Pair binding on an eight-site piece of the triangular lattice in the repulsive Hubbard model, over a range of U

The sites, with one orbital each, lie on a triangular grid:

 1   2   3       4
   5       6   7
         8

The eight nearest-neighbour bonds are 1–2–3, 6–7, 1–5, 2–5, 3–6, 4–7 and 6–8. The Hamiltonian is H = −t Σ hᵢⱼ + U Σ nᵢ↑nᵢ↓, where hᵢⱼ = Σσ (c†ᵢσ cⱼσ + h.c.) hops along a bond. Here t = 1, so energies are in units of t.

E(N) is the lowest energy of this finite model with N electrons, and Δ = E(14) + E(12) − 2E(13) is negative when a pair binds. What is its sign throughout 3 ≤ U ≤ 6?

Lower bounds are rounded down, intervals where Δ's sign is proved are rounded inwards, and those that contain a change of sign outwards. Percentages come from the printed intervals.

The one-electron levels are −2.262, −1.757, −0.779, −0.183, 0.670, 1, 1.323 and 1.989, so 13 free electrons leave an open shell, with one in the orbital at 1.323. Values on a grid prove nothing in between, but each E is a minimum of functions linear in U, and so is concave. It therefore lies above the chord through any two lower bounds, between their points, and below the straight line ⟨H(U)⟩ of any one trial state, whose slope is that state's number of doubly occupied sites. The lower bounds below come from verified Cholesky factorizations (the numbers of multiplets are 784 for N = 12, 224 for N = 13 and 64 for N = 14; 0.5 s in all), and the lines from the lowest state at each point, rounded upwards.

U | E(12) ≥ | line above E(12) | E(13) ≥ | line above E(13) | E(14) ≥ | line above E(14)
3 | 6.3602 | −6.0136 + 4.1247U | 10.3460 | −5.0278 + 5.1247U | 14.3802 | −3.8001 + 6.0602U
3.8 | 9.6480 | −5.9183 + 4.0965U | 14.4341 | −4.9344 + 5.0971U | 19.2220 | −3.7503 + 6.0454U
4 | 10.4667 | −5.896 + 4.0908U | 15.4530 | −4.9124 + 5.0914U | 20.4308 | −3.739 + 6.0425U
4.3 | 11.6928 | −5.8636 + 4.083U | 16.9685 | −4.6996 + 5.0392U | 22.2430 | −3.7229 + 6.0386U
4.5 | 12.5089 | −5.8429 + 4.0783U | 17.9761 | −4.6885 + 5.0366U | 23.4504 | −3.7127 + 6.0363U
6 | 18.6049 | −5.7084 + 4.0523U | 25.5199 | −4.6194 + 5.0233U | 32.4946 | −3.6481 + 6.0238U

The lines above E(13) from U = 4.5 and 6 meet at U ≈ 5.19549, at a height of 21.4791. The rival chord, under the mean of E(12) and E(14), is at 21.4896 there and clears both ends too, so Δ > 0 on that whole interval. Between U = 4 and 3.8, the chord under E(13) minus the line −4.8175 + 5.06665U above the mean of E(12) and E(14) goes from 0.0039 to −0.00167, which gives Δ < 0 from 4 down to 3.860. The points were chosen one at a time, each near the middle of a long stretch that was still open. Using every interval's chords and the lines from its two ends, they decide this much:

point added | proved | share of the range left open
3 and 6 | Δ > 0 on (3, 3.36) and (5.2, 6) | 61%
4 | Δ > 0 on (3, 3.65) and (4.93, 6); Δ < 0 on (3.91, 4.11) | 36%
4.5 | Δ > 0 on (3, 3.65) and (4.37, 6); Δ < 0 on (3.91, 4.19) | 15%
3.8 | Δ > 0 on (3, 3.81) and (4.37, 6); Δ < 0 on (3.86, 4.19) | 7.7%
4.3 | Δ > 0 on (3, 3.814) and (4.345, 6); Δ < 0 on (3.852, 4.313) | 2.3%

Δ changes sign somewhere in 3.814 ≤ U ≤ 3.852. Δ changes sign somewhere in 4.313 ≤ U ≤ 4.345. Repulsion alone thus binds a pair here: at U = 4, two copies of the cluster gain at least 0.0078 (in units of t) by holding 12 and 14 electrons instead of 13 each.